⁹⁰Mo in the p1/2–g9/2 shell model with a Gaussian force

⁹⁰Mo is modelled as four protons and ten neutrons outside an inert ⁷⁶Sr core, in the finite basis of the orbits 1p1/2 and 0g9/2 at ε = 0 and 0.9 MeV. They interact only through the force v exp(−r₁₂²/(0.6 b)²), for oscillator orbitals of length b, with v = −72, −48, −12 and 30 MeV in triplet-even, singlet-even, triplet-odd and singlet-odd states. Bound the ground-state energy E, the lowest of 2,216 levels.

Bounds are rounded outwards (lower ones down, upper ones up). Gaps come from the printed numbers.

Diagonal elements of the interaction V, in MeV:
p1/2–p1/2, J = 0, 1: −0.58, −0.96
p1/2–g9/2, J = 4, 5: −0.76, −0.43 (T = 0) and −0.06, −0.28 (T = 1)
g9/2–g9/2, J = 0…9: −1.32, −0.73, −0.46, −0.42, −0.24, −0.38, −0.17, −0.50, −0.12, −1.19
Between J = 0 pairs in p1/2, g9/2, V ≈ [−0.58, −0.39; −0.39, −1.32].

Average over all determinants of protons (p1/2)² (g9/2)², neutrons (p1/2)² (g9/2)⁸. Pair counts times means of the unrounded V, isospin 0 then 1, are 3·(−0.957) + 3·(−0.576) for p1/2–p1/2, 10·(−0.580) + 30·(−0.179) for p1/2–g9/2 and 8.8·(−0.718) + 36.2·(−0.221) for g9/2–g9/2. With Σε = 9, this centroid gives E ≤ −21.08.

H is the sum over 91 pairs of V + (ε₁ + ε₂)/13, whose lowest eigenvalues, with their (J, T), are at least −1.378 (0⁺, 1), −1.168 (1⁺, 0), −1.051 (9⁺, 0) and −0.689 (4⁻, 0). So E ≥ 91·(−1.378) ≥ −125.40. By Yang's bound one pair state holds at most 14·12/(2·24) = 7/2 pairs, so filling the multiplets gives E ≥ (21/2)·(−1.378) + (21/2)·(−1.168) + (133/2)·(−1.051) + (7/2)·(−0.689) ≥ −99.04.

Minimizing ⟨H⟩ over two-body density matrices that obey necessary conditions gives a lower bound. Coupled to good angular momentum, the matrix has 18 entries, with ⟨T²⟩ ≥ 12. D, Q and G require ⟨O†O⟩ ≥ 0 for O = aa, a†a† and a†a, and T1 and T2 require ⟨O†O + OO†⟩ ≥ 0 for a†a†a† and a†a†a, in blocks labelled by the rank, parity and isospin of O. Where a row's optimum clearly violates a block not yet imposed, one is named. The last row gives up isospin averaging, to fix exactly Z = 4 valence protons.
conditions | blocks, largest size | E ≥ | gap | violated eigenvalue | time
D | 14, 2 | −125.34 | 3610% | G(1⁺, 0): −8.1 | 20 ms
DQ | 28, 2 | −72.90 | 1744% | G(1⁺, 0): −3.5 | 20 ms
DG | 38, 2 | −27.16 | 116% | Q(1⁺, 0): −0.20 | 40 ms
DQG | 52, 2 | −26.76 | 102% | T2(5/2⁺, 1/2): −0.30 | 40 ms
+T1 | 93, 5 | −26.15 | 80% | T2(11/2⁺, 1/2): −0.17 | 90 ms
+T2 | 140, 16 | −24.33 | 16% | – | 0.2 s
+sharp Z | 156, 32 | −24.02 | 4.6% | – | 0.4 s
From above, Hartree–Fock (0.2 s) gives −22.41 and diagonalization in the better parity sector (1,122 states, 0.2 s) gives −23.89. So −24.02 ≤ E ≤ −23.89 MeV, with the lower bound from the +sharp Z row, whose own certificate isn't printed. Gaps to that upper bound are shares of 2.81 MeV, the trial state's gain below the centroid.

In the trial state, the DQG certificate's squares make up its gap of 2.87 MeV (G 64%, Q 36%). Of its 24 G blocks, these matter most. Listed, from unrounded values, are the lowest eigenvalue at the DQ optimum, the MeV lost if the block is dropped, its squares' value in the trial state, and the main transitions in its leading square.
block | eigenvalue | loss | value | transitions
(1⁺, 0) | −3.52 | 1.0 | 0.005 | 73% g9/2→g9/2, 27% p1/2→p1/2
(1⁺, 1) | −0.88 | 0.98 | 1.47 | 87% g9/2→g9/2, 13% p1/2→p1/2
(5⁻, 0) | −2.91 | 0.72 | 0.03 | 90% g9/2→p1/2, 10% p1/2→g9/2
(3⁺, 0) | −3.52 | 0.68 | 0.02 | 100% g9/2→g9/2
(5⁺, 0) | −3.52 | 0.22 | 0.04 | 100% g9/2→g9/2
(7⁺, 0) | −3.52 | 0.10 | 0.04 | 100% g9/2→g9/2
(2⁺, 1) | 1.76 | 0.040 | 0.14 | 100% g9/2→g9/2
(0⁺, 1) | 1.20 | 0.018 | 0.10 | 98% p1/2→p1/2

The orbits' occupations (uncertified), and the number of pairs in the fullest J = 0 isotriplet, with I the total spin:
optimum | p1/2 | g9/2 | pairs | ⟨I²⟩
DQ | 2.80 | 11.20 | 45.46 | −1748.7
DQG | 3.55 | 10.45 | 2.97 | 0.0
+T1 | 2.91 | 11.09 | 3.32 | 0.0
+T2 | 3.69 | 10.31 | 3.07 | 1.2
Hartree–Fock | 4.00 | 10.00 | 3.00 | 20.6
diagonalization | 3.75 | 10.25 | 3.24 | 0

With ⟨H⟩ ≤ −23.89 added, the last rung proves that the lowest state has, on average, 3.26 to 3.99 nucleons in p1/2 and 10.01 to 10.74 in g9/2.